Free energy of the lattice gas on the square–octagon lattice with two types of bond

The infinite square–octagon lattice has sites A, B, C and D in each cell (x,y). With a bare letter meaning cell 0, the bonds of type 1 are the translates of A–B, A–C, A–D(0,−1), B–D and C–D; those of type 2 are the translates of B–C(−1,0). Each site holds n = 0 or 1 particles. The Boltzmann weight has a factor (1/5)^(nᵢnⱼ) for each bond of type 1 and (5/4)^(nᵢnⱼ) for each bond of type 2. Z sums these weights on a box of N sites with free boundaries. Bound p = lim (ln Z)/N, which is −βf per site.

Bounds are rounded outwards (lower ones down, upper ones up). Gaps and percentages come from the printed numbers.

Give the states 0, 1 independent probabilities (9/11, 2/11) on A and D; (5/8, 3/8) on B and C. By Gibbs–Bogoliubov, p is at least any state's entropy plus its mean log weight, here 0.56785 + 0.07645 ln(1/5) + 0.03516 ln(5/4), so p ≥ 0.4526.

Order the sites by y, then x, then letter, and write the weight as a product of one factor W per site, which depends on that site and on a few earlier ones, its shield. Summing over the last site turns its W into a number R(shield), and so on backwards, so each site multiplies Z by between min R and max R. Moving a positive factor from some sites in one W to their translates in another leaves p unchanged, and can make R more even. Each site is numbered 0, and its shield 1, 2, … is the first k of its list, but always includes those before the semicolon, with which it interacts.
A: D(0,−1); C(−1,0), D(1,−1), D(−1,0), D(2,−1), D(−2,0)
B: A, C(−1,0); D(1,−1), D(−1,0), D(2,−1), D(−2,0)
C: A; B, D(1,−1), D(−1,0), D(2,−1), D(−2,0)
D: C, B; D(−1,0), D(1,−1), D(−2,0), D(2,−1)

With nothing moved, only the sites that interact with site 0 matter.
A: W = (1/5)^(n₀n₁), so R(0) = 2, R(1) = 1 + 1/5 = 6/5.
B: W = (1/5)^(n₀n₁) · (5/4)^(n₀n₂), so R(00) = 2, R(01) = 1 + 5/4 = 9/4, R(10) = 1 + 1/5 = 6/5, R(11) = 1 + 1/4 = 5/4.
C: W = (1/5)^(n₀n₁), so R(0) = 2, R(1) = 1 + 1/5 = 6/5.
D: W = (1/5)^(n₀n₁ + n₀n₂), so R(00) = 2, R(01) = R(10) = 1 + 1/5 = 6/5, R(11) = 1 + 1/25 = 26/25.
Hence 6/5 × 6/5 × 6/5 × 26/25 ≤ e^(4p) ≤ 2 × 9/4 × 2 × 2, and 0.146 ≤ p ≤ 0.723.

At k = 1, move factors from 1 of A to 0 of D; 1 of B to 0 of A; 2 of B to 0 of C; 1 of C to 0 of A; 2 of D to 0 of B and 1 of D to 0 of C.
A: W = (1/5)^(n₀n₁) · (13/10)^n₁ · (12/19)^n₀ · (7/11)^n₀, so R(0) = 1 + 0.402 = 1.402, R(1) = 1.300 + 0.104 = 1.404.
B: W = (1/5)^(n₀n₁) · (5/4)^(n₀n₂) · (19/12)^n₁ · (14/15)^n₂ · (13/17)^n₀, so R(00) = 1 + 13/17 = 30/17, R(01) = R(10) = 14/15 + 91/102 = 931/510, R(11) = 133/90 + 1729/6120 = 1197/680.
C: W = (1/5)^(n₀n₁) · (15/14)^n₀ · (11/7)^n₁ · (13/17)^n₀, so R(0) = 1 + 0.819 = 1.819, R(1) = 1.571 + 0.258 = 1.829.
D: W = (1/5)^(n₀n₁ + n₀n₂) · (10/13)^n₀ · (17/13)^(n₁ + n₂), so R(00) = 1 + 0.769 = 1.769, R(01) = R(10) = 1.308 + 0.201 = 1.509, R(11) = 1.710 + 0.053 = 1.763.
Hence, rounding outwards, 1.401 × 1197/680 × 1.819 × 1.508 ≤ e^(4p) ≤ 1.405 × 931/510 × 1.829 × 1.770, and 0.477 ≤ p ≤ 0.530.

At k = 2, move factors from 1 of A to 0 of D; 1 of B to 0 of A; 2 of B to 0 of C; 1 of C to 0 of A; 2 of C to 0 of B; 2 of D to 0 of B; 1 of D to 0 of C and 1,2 of D to 0,2 of C.
A: W = (1/5)^(n₀n₁) · (30/23)^n₁ · (9/14)^n₀ · (16/25)^n₀, so R(00) = R(01) = 1 + 0.411 = 1.411, R(10) = R(11) = 1.3043 + 0.1073 ≈ 1.412.
B: W = (1/5)^(n₀n₁) · (5/4)^(n₀n₂) · (14/9)^n₁ · (15/16)^n₂ · (34/31)^n₀ · (15/23)^n₀, so R(00) = 1 + 0.715 = 1.715, R(01) = 0.938 + 0.838 = 1.776, R(10) = 1.5556 + 0.2225 ≈ 1.778, R(11) = 1.458 + 0.261 = 1.719.
C: W = (1/5)^(n₀n₁) · (16/15)^n₀ · (25/16)^n₁ · (31/34)^n₂ · (15/23)^n₀ · (26/19)^(n₀n₂), so R(00) = 1 + 0.696 = 1.696, R(01) = 0.912 + 0.868 = 1.780, R(10) = 1.563 + 0.217 = 1.780, R(11) = 1.425 + 0.271 = 1.696.
D: W = (1/5)^(n₀n₁ + n₀n₂) · (23/30)^n₀ · (23/15)^(n₁ + n₂) · (19/26)^(n₁n₂), so R(00) = 1 + 0.767 = 1.767, R(01) = R(10) = 1.533 + 0.235 = 1.768, R(11) = 1.718 + 0.053 = 1.771.
Hence, rounding outwards, 1.411 × 1.715 × 1.695 × 1.766 ≤ e^(4p) ≤ 1.412 × 1.779 × 1.780 × 1.771, and 0.495 ≤ p ≤ 0.518.

Next, arbitrary moved factors are optimized for each side separately, the lower one by a local search. The upper bound is then the Markov entropy decomposition, which replaces the entropy per site by that of a site given its shield. Gaps are relative to Δ = p − 0.2041, the gain over uniformly random states, which is 0.302 at the midpoint of the best bounds.
k | shield states | p ≥ | p ≤ | gap/Δ | time
1 | 12 | 0.491 | 0.524 | 11% | 0.1 s
2 | 16 | 0.50567 | 0.50664 | 0.32% | 0.1 s
3 | 32 | 0.506016 | 0.506050 | 0.011% | 0.1 s
4 | 64 | 0.5060297 | 0.5060371 | 0.0025% | 0.1 s
5 | 128 | 0.50603229 | 0.50603259 | 9.9×10⁻⁵% | 0.2 s
6 | 256 | 0.506032426 | 0.506032483 | 1.9×10⁻⁵% | 0.3 s

The Bethe approximation, 0.5047, lies 0.44% of Δ below the best lower bound. At k = 6, the upper bound is 0.723 with nothing moved, 0.5240 with one-site factors, 0.50603692 with pairs, 0.506032487 with triples, no better with four-site factors and 0.506032483 with all.

The local distribution that attains the k = 6 upper bound has, uncertified, ⟨nᵢnⱼ⟩ = 0.029 on type 1, ⟨nᵢnⱼ⟩ = 0.151 on type 2 and ⟨nᵢ⟩ = 0.308, against 0.061, 0.141 and 0.278 in the product state. With an added weight w^(nᵢ) for each site, the bounds on p are these.
w | product state ≥ | k = 6 ≥ | k = 6 ≤
4/5 | 0.393 | 0.44032328 | 0.44032332
7/8 | 0.416 | 0.46599306 | 0.46599311
10/11 | 0.426 | 0.47723496 | 0.47723501
1 | 0.452 | 0.50603242 | 0.50603249
11/10 | 0.479 | 0.53591957 | 0.53591966
8/7 | 0.490 | 0.54821031 | 0.54821040
5/4 | 0.517 | 0.57770985 | 0.57770996